The Neumann gap of a hexomino

A · · B
C D E F

With ∂ψ/∂n = 0 on the boundary of these 6 unit squares, the continuum −∇² has λ₁ = 0. Bound λ₂. Where does the comparison with a graph lose?

Bounds are rounded outwards (lower ones down, upper ones up). Widths come from the printed bounds.

Let m be the mean of ψ on a square. Over adjacent pairs, Σ(m − m′)² ≤ ∫|∇ψ|², and the variance within the squares is at most ∫|∇ψ|²/π². Adding the variances between and within them gives 1/λ₂ ≤ 1/a + 1/π², where a is the gap of the squares' graph Laplacian.

The graph is a tree. Join every pair of squares by its path. By Cauchy–Schwarz, 6/a is at most the largest total length of the paths through one link.

link | smaller side | sizes | each side's summed distances to it | total length
DE | ACD | 3, 3 | 3, 3 | 3×3 + 3×3 + 3×3 = 27
CD | AC | 2, 4 | 1, 6 | 2×4 + 4×1 + 2×6 = 24
EF | BF | 2, 4 | 1, 6 | 2×4 + 4×1 + 2×6 = 24
AC | A | 1, 5 | 0, 10 | 5 + 10 = 15
BF | B | 1, 5 | 0, 10 | 5 + 10 = 15

So a ≥ 2/9 and λ₂ ≥ 0.217. The Laplacian has the diagonal (1, 1, 2, 2, 2, 2). With 0.267 taken off it, the pivots are 0.733, 0.733, 0.369, −0.979, 2.75, 0.0057. Only D's is negative, so a > 0.267 and λ₂ ≥ 0.259. From above, try a bilinear ψ with these corner values:

−23 −24   ·  24  23
−22 −17   0  17  22
−20 −14   0  14  20

Summed from A to F, ∫|∇ψ|² = (156 + 156 + 220 + 1464 + 1464 + 220)/6 = 1840/3, ∫ψ² = (16710 + 16710 + 12100 + 2892 + 2892 + 12100)/36 = 15851/9 and ∫ψ = 0. Without its mean, ψ gives λ₂ ≤ 0.349. On triangles of diameter h, Crouzeix–Raviart elements with Liu's correction, and conforming linear ones, give these lower and upper bounds:

h | edges | lower | upper | width/upper | time
1 | 43 | 0.292 | 0.348 | 16% | 7 ms
1/2 | 158 | 0.306 | 0.328 | 6.7% | 10 ms
1/4 | 604 | 0.3124 | 0.3205 | 2.5% | 20 ms
1/8 | 2360 | 0.3147 | 0.3179 | 1.0% | 90 ms (also bounding λ₃ to λ₆)

Test each step on an accurate normalized trial state, of energy 0.3163 (uncertified). Its Σ(m − m′)² is 0.267, which is 84% of that energy. Its means carry 97.6% of the norm, and their Rayleigh quotient on the graph is 0.274, against a ≈ 0.268. The largest jumps in m are 0.35 at DE, 0.25 at CD, 0.25 at EF and 0.10 at AC.